The 1sσ level of ClH¹⁷⁺ at R = 0.3 bohr

An electron in ℝ³ has H = −½Δ − 17/r_A − 1/r_B in atomic units, with A and B fixed 0.3 apart. In ξ = (r_A+r_B)/0.3 and η = (r_B−r_A)/0.3, 1sσ has axial angular momentum m = 0, no node in ξ and no node in η. We enclose the 1sσ eigenvalue E.

Bounds are rounded outwards (lower ones down, upper ones up). Gaps and percentages come from the printed numbers, unless stated otherwise.

At R = 0 the level is the 1s state of charge 18, at −162. At large R, 1sσ becomes A's n = 1 parabolic state with n₁ = 0, n₂ = 0, at −289/2. The multipole series −289/2 − 1/R estimates −147.8333, without proof.

With E = −(200/9)p², 2r_Ar_B(H−E) splits into
X = −∂(ξ²−1)∂ + p²(ξ²−1) − 5.4ξ on ξ > 1 and Y = −∂(1−η²)∂ + p²(1−η²) − 4.8η on |η| < 1.
Let α be X's lowest eigenvalue, and β Y's lowest. Both grow with p, and they cancel at the p of 1sσ. So any p and λ with α ≥ λ ≥ −β prove E ≥ −(200/9)p², and the reverse inequalities prove the reverse.

For a lower bound take p = 2.59 and λ = −0.28, and put ν = 5.4/2p = 270/259 and x = 5.18(ξ−1). Expand in Laguerre functions, f = e^(−x/2) Σ cₖLₖ(x). X is the diagonal 10.36(k+1/2) − ν(ν−1) − 5.4, plus D†D with D = x d/dx + x/2 − 11/259. D†D is a sum of squares that link neighbouring k. Dropping the squares that reach k ≥ 2 can only lower X + 0.28. It leaves a diagonal tail ≥ 20.7 and this form, exact in the proof and rounded here:
0.01573c₀² + 10.38c₁² + (0.04247c₀ + c₁)².
Gaussian elimination, here and below on the exact form, gives the pivots 0.0175 (c₀), 11.3 (c₁). Each negative one counts an eigenvalue under λ, and with no negative pivot, α ≥ −0.28.

On series Σ (2l+1)uₗPₗ(η) of Legendre polynomials, Y − 0.28 has the form Σ [(2l+1)(l²+l−5.08)uₗ² + 4.8(l+1)(uₗ−uₗ₊₁)² + 6.7081(l+1)(l+2)(uₗ−uₗ₊₂)²/(2l+3)]. Dropping the squares that reach l ≥ 6 leaves a tail ≥ 36.92 and this symmetric 6×6 band matrix:
l | diagonal | to l+1 | to l+2 | pivot
0 | 4.192 | −4.8 | −4.472 | 4.19
1 | 13.21 | −9.6 | −8.050 | 7.71
2 | 44.57 | −14.4 | −11.50 | 11.7
3 | 105.0 | −19.2 | −14.91 | 20.9
4 | 189.0 | −24 | – | 65.7
5 | 313.0 | – | – | 250
With no negative pivot, β ≥ 0.28 and E ≥ −(200/9)(2.59)² ≥ −149.1.

For an upper bound keep every square, but set the coefficients with k ≥ 2 or l ≥ 6 to zero, which can only raise α and β. At p = 2.57, λ = −0.3 and ν = 270/257, X + 0.3 gives
−0.01314c₀² + 10.27c₁² + (0.05058c₀ + c₁)² + (−0.9494c₁)²,
which is about −0.011 at (c₀, c₁) = (1, 0), so α < −0.3. Y − 0.3 gives Σ [(2l+1)(l²+l−5.1)uₗ² + 4.8(l+1)(uₗ−uₗ₊₁)² + 6.6049(l+1)(l+2)(uₗ−uₗ₊₂)²/(2l+3)], which is about −14 at (u₀, u₁, u₂, u₃, u₄, u₅) = (29, 18, 8, 3, 1, 0). So β < 0.3 and E < −146.7.

Keeping N Laguerre and L Legendre terms, and tuning p, gives these bounds on E. The spreads are the distances between the two bounds on α, and on β, at the true p.
N | L | α spread | β spread | lower | upper | gap/(−E) | time
0 | 0 | – | – | −551 | none | – | 6 ms
2 | 2 | 1×10⁻⁵ | 5 | −400 | −116 | 192% | 7 ms
2 | 4 | 1×10⁻⁵ | 0.5 | −165 | −146 | 13% | 6 ms
2 | 6 | 1×10⁻⁵ | 0.005 | −147.98 | −147.82 | 0.11% | 6 ms
2 | 8 | 1×10⁻⁵ | 1×10⁻⁵ | −147.83707 | −147.83634 | 0.00049% | 8 ms
3 | 10 | 3×10⁻⁷ | 8×10⁻⁹ | −147.8364182 | −147.8364094 | 6.0×10⁻⁶% | 6 ms
The first row, with no squares, solves 2p + 2.7/p − 7.29/p² = 10.2. With long cuts but one whole group of squares omitted, the bound is −302 without p²(1−η²) (104% too low), −185 without 4.8(1−η) (25% too low) and −147.893 without D†D (0.038% too low). The estimate −147.8333 was 0.0021% too high.

Uncertified, the eigenfunctions of X and Y for 1sσ have ⟨ξ⟩ = 1.195, ⟨ξ²⟩ = 1.467, ⟨η⟩ = 0.803 and ⟨η²⟩ = 0.683. So ⟨1/r_A⟩ = (20/3)(1.195 + 0.803)/(1.467 − 0.683) = 17.0, ⟨1/r_B⟩ = (20/3)(1.195 − 0.803)/(1.467 − 0.683) = 3.33. Their unrounded values give ⟨−½Δ⟩ = 144 and, by the virial theorem, dE/dR = 11.

Changing the number of ξ nodes from 0, cuts that reach a gap of 0.01% before rounding give:
level | ξ, η nodes | p | N | L | E
1sσ | 0, 0 | 2.6 | 2 | 7 | [−147.85, −147.83]
2sσ | 1, 0 | 1.3 | 3 | 6 | [−38.133, −38.130]
3sσ | 2, 0 | 0.88 | 4 | 6 | [−17.243, −17.241]
4sσ | 3, 0 | 0.66 | 7 | 5 | [−9.7956, −9.7952]
5sσ | 4, 0 | 0.53 | 13 | 5 | [−6.3086, −6.3084]
Written as −324/(2(n−δ)²), their midpoints have the quantum defects δ ≈ −0.047, −0.061, −0.065, −0.067 and −0.068.